Bottom of the lowest band, from local energies, in a hexagonal lattice with plane group p6mm

A particle in the infinite continuum has H = −∇² + V, where

V = 0.6 C₁ + 0.5 C₂
C₁ = cos x + cos y + cos(x − y)
C₂ = cos 2x + cos 2y + cos(2x − 2y)

The coordinates are the phases bᵢ·r of the cell's reciprocal basis, so ∇² = ∂x² + ∂x∂y + ∂y², with energies in units of ħ²b₁²/2m. Reciprocal vectors G = (h, j) have integer entries, and |G|² = h² + hj + j². Bound the least energy E₀, which is measured from V's mean.

Bounds are rounded outwards (lower ones down, upper ones up). Percentages come from the printed numbers.

Term by term V ≥ −(0.6×3 + 0.5×3) = −3.3, and subdividing the cell proves V ≥ v = −1.66. To improve on E₀ ≥ −1.66, write H = (∇ + ∇S)†·(∇ + ∇S) + ε, with S real and periodic. Here ε = V + ∇²S − |∇S|² is the local energy of exp(−S). The first term is nonnegative and annihilates exp(−S), so min ε ≤ E₀ ≤ max ε (Barta).

Build S from C₁ and C₂. Each symmetrized wave C below has −∇²C = tC, so its coefficient in ∇Cᵢ·∇Cⱼ is that in CᵢCⱼ times (tᵢ + tⱼ − t)/2.

wave | t | size at most
C₁ | 1 | 3
C₂ | 4 | 3
C₃ = cos(2x − y) + cos(x − 2y) + cos(x + y) | 3 | 3
C₄ = cos(3x − 2y) + cos(3x − y) + cos(2x − 3y) + cos(2x + y) + cos(x − 3y) + cos(x + 2y) | 7 | 6
C₅ = cos 3x + cos 3y + cos(3x − 3y) | 9 | 3
C₆ = cos(4x − 2y) + cos(2x − 4y) + cos(2x + 2y) | 12 | 3
C₇ = cos 4x + cos 4y + cos(4x − 4y) | 16 | 3

C₁² = 3/2 + C₁ + C₃ + (1/2) C₂, so |∇C₁|² = 3/2 + (1/2) C₁ − (1/2) C₃ − (1/2) C₂
C₁C₂ = (1/2) C₁ + C₃ + (1/2) C₄ + (1/2) C₅, so ∇C₁·∇C₂ = C₁ + C₃ − (1/2) C₄ − C₅
C₂² = 3/2 + C₂ + C₆ + (1/2) C₇, so |∇C₂|² = 6 + 2 C₂ − 2 C₆ − 2 C₇

For S = s₁C₁ + s₂C₂, ε has mean −1.5 s₁² − 6 s₂², and its terms include C₁ times 0.6 − s₁ − 0.5 s₁² − 2 s₁s₂ and C₂ times 0.5 − 4 s₂ + 0.5 s₁² − 2 s₂².

The coefficients 0.6 and 0.125 would make ∇²S cancel V. Tuned for a term-by-term estimate, S = 0.41 C₁ + 0.13 C₂ gives
ε = −0.35355 − 0.00065 C₁ + 0.03025 C₂ − 0.02255 C₃ + 0.0533 C₄ + 0.1066 C₅ + 0.0338 C₆ + 0.0338 C₇.
The waves add up to at most 1.0028 in size, so E₀ ≥ −1.357.

Tuned for the true minimum, S = 0.38 C₁ + 0.1 C₂ gives
ε = −0.2766 + 0.0718 C₁ + 0.1522 C₂ − 0.0038 C₃ + 0.038 C₄ + 0.076 C₅ + 0.02 C₆ + 0.02 C₇.
Subdivision proves −0.516 ≤ ε ≤ 0.97 everywhere.

Since min ε is concave in S, it can be maximized numerically, and then proved by subdivision. The listed waves join S in order of their terms' sizes in the last ε above. The shortfall is measured from the upper end of −0.36312 ≤ E₀ ≤ −0.36311, which Ritz's method and a Schur complement give in 523 fully symmetric functions (the ground state is positive, so it has that symmetry).

waves in S | rounded coefficients of C₁, C₂ | E₀ ≥ | relative shortfall | time
C₁ and C₂ | 0.38, 0.10 | −0.515 | 42% | 33 ms
+ C₄, C₅ | 0.39, 0.12 | −0.438 | 21% | 55 ms
+ C₃, C₆, C₇ | 0.41, 0.13 | −0.380 | 4.7% | 0.1 s
+ 7 more from the previous row's ε | 0.41, 0.13 | −0.3652 | 0.58% | 0.7 s

Second-order perturbation theory gives −0.6²×(3/2)/1 − 0.5²×(3/2)/4 ≈ −0.6338, which is provably too low, by about 75% of |E₀|.

Scale V by λ, and compare the first row's bound and relative shortfall with those of the Schur complement on the 4 functions of least t, which lowers λV among the rest to a floor proved afresh for each λ. Barta's bounds use the unrounded coefficients.

λ | E₀ at most | floor of λV | rounded coefficients in S | Barta | Schur
0.25 | −0.0326915 | −0.413 | 0.13, 0.030 | −0.0498 (52%) | −0.0326954 (0.012%)
1 | −0.36311 | −1.66 | 0.38, 0.10 | −0.515 (42%) | −0.36388 (0.21%)
4 | −3.18 | −6.61 | 0.95, 0.27 | −3.64 (14%) | −3.29 (3.5%)
16 | −19.00 | −26.5 | 2.1, 0.62 | −19.61 (3.2%) | −25.9 (36%)

Barta's bound is the higher only at λ = 16.